The spin of four strongly repelling electrons on a six-site cluster with 11 bonds

The six sites have one orbital each, and the 11 bonds are 1–2–3–4–5–6, 1–4, 1–6, 2–5, 2–6, 3–5 and 3–6. The Hamiltonian is H = −t Σ hᵢⱼ + U Σ nᵢ↑nᵢ↓, where hᵢⱼ = Σσ (c†ᵢσ cⱼσ + h.c.) hops along a bond. Here t = 1, so energies are in units of t.

This finite Hubbard model holds four electrons, and E(S) is its lowest energy with total spin S. Which spin does the ground state have at large U, and from which U on can that be proved?

Each U that suffices for the proof is rounded up, as are bounds marked ≤. Ratios come from the printed numbers.

The one-electron levels are −3.73205, −0.41421, −0.26795, 1 (twice) and 2.41421. The fully polarized state fills the lowest four, for an energy of −3.4142 at any U. Let T be the hopping, P project on states with no doubly occupied site, and Q = 1 − P. At U = ∞ only PTP is left.

S | multiplets in P | in Q | lowest of T | lowest of PTP
0 | 30 | 75 | −8.2925 | −4.6056
1 | 45 | 60 | −8.1463 | −4.8232
2 | 15 | 0 | −3.4142 | −3.4142

The triplet wins at U = ∞, and since that state feels no repulsion, its energy E* ≈ −4.8232 is an upper bound at every U. For another spin, let γ be the height of PTP above E*, and κ the depth of T below E*, so that Q(H − E*)Q ≥ U − κ. With B = QTP, the Schur complement shows that this spin lies above E* once U > κ + ‖B(PTP − E*)⁻¹B†‖, and more crudely once U > κ + ‖B‖²/γ. For S = 0 the crude value is about 3.4693 + 20.89/0.2176. Keeping all of QHQ gives the exact U at which the spin passes E*. Each value is rounded up and verified (0.02 s in all), and covers every larger U. S = 2 has no states in Q, and stays above E*.

S | κ | γ | ‖B‖² | U that suffices: crude | with the resolvent | with all of QHQ
0 | 3.4693 | 0.2176 | 20.89 | 99.5 | 93.9 | 87.1

So the ground state is a triplet for every U ≥ 87.1. The crude test asks for 1.14 times that, and the resolvent for 1.08 times. The triplet's own energy is lower at finite U, and an upper bound found at one U holds for all smaller U. Using it in place of E* extends the proof a step at a time.

from U | E(1) ≤ | first other spin to reach it | proved down to U
87.1 | −4.9983 | 0 | 46.8
46.8 | −5.1405 | 0 | 33.4
33.4 | −5.2574 | 0 | 26.7
26.7 | −5.3551 | 0 | 22.7
22.7 | −5.4372 | 0 | 20
20 | −5.5084 | 0 | 18.1
18.1 | −5.5690 | 0 | 16.7
16.7 | −5.6209 | 0 | 15.6

Together these prove S = 1 for all U ≥ 15.6, where we stop. Uncertified values of E(S) − E*, for the spins that depend on U, are:

U | S = 0 | S = 1
2 | −2.589 | −2.555
5 | −1.844 | −1.819
10 | −1.180 | −1.187
20 | −0.614 | −0.685
50 | −0.151 | −0.298
100 | 0.027 | −0.153
200 | 0.121 | −0.078

Other electron numbers N < 6 go the same way.

N | E* | other S | κ | γ | ‖B‖² | U with the resolvent | with all of QHQ
2 | −5.9635 (S = 0) | 1 | −1.8172 | 1.8172 | 0.00 | 0 | 0
3 | −5.4009 (S = 1/2) | 3/2 | −0.9867 | 0.9867 | 0.00 | 0 | 0
5 | −2.8794 (S = 1/2) | 3/2 | 4.2669 | 0.1117 | 15.40 | 126 | 121
5 | the same | 5/2 | −0.4652 | 0.4652 | 0.00 | 0 | 0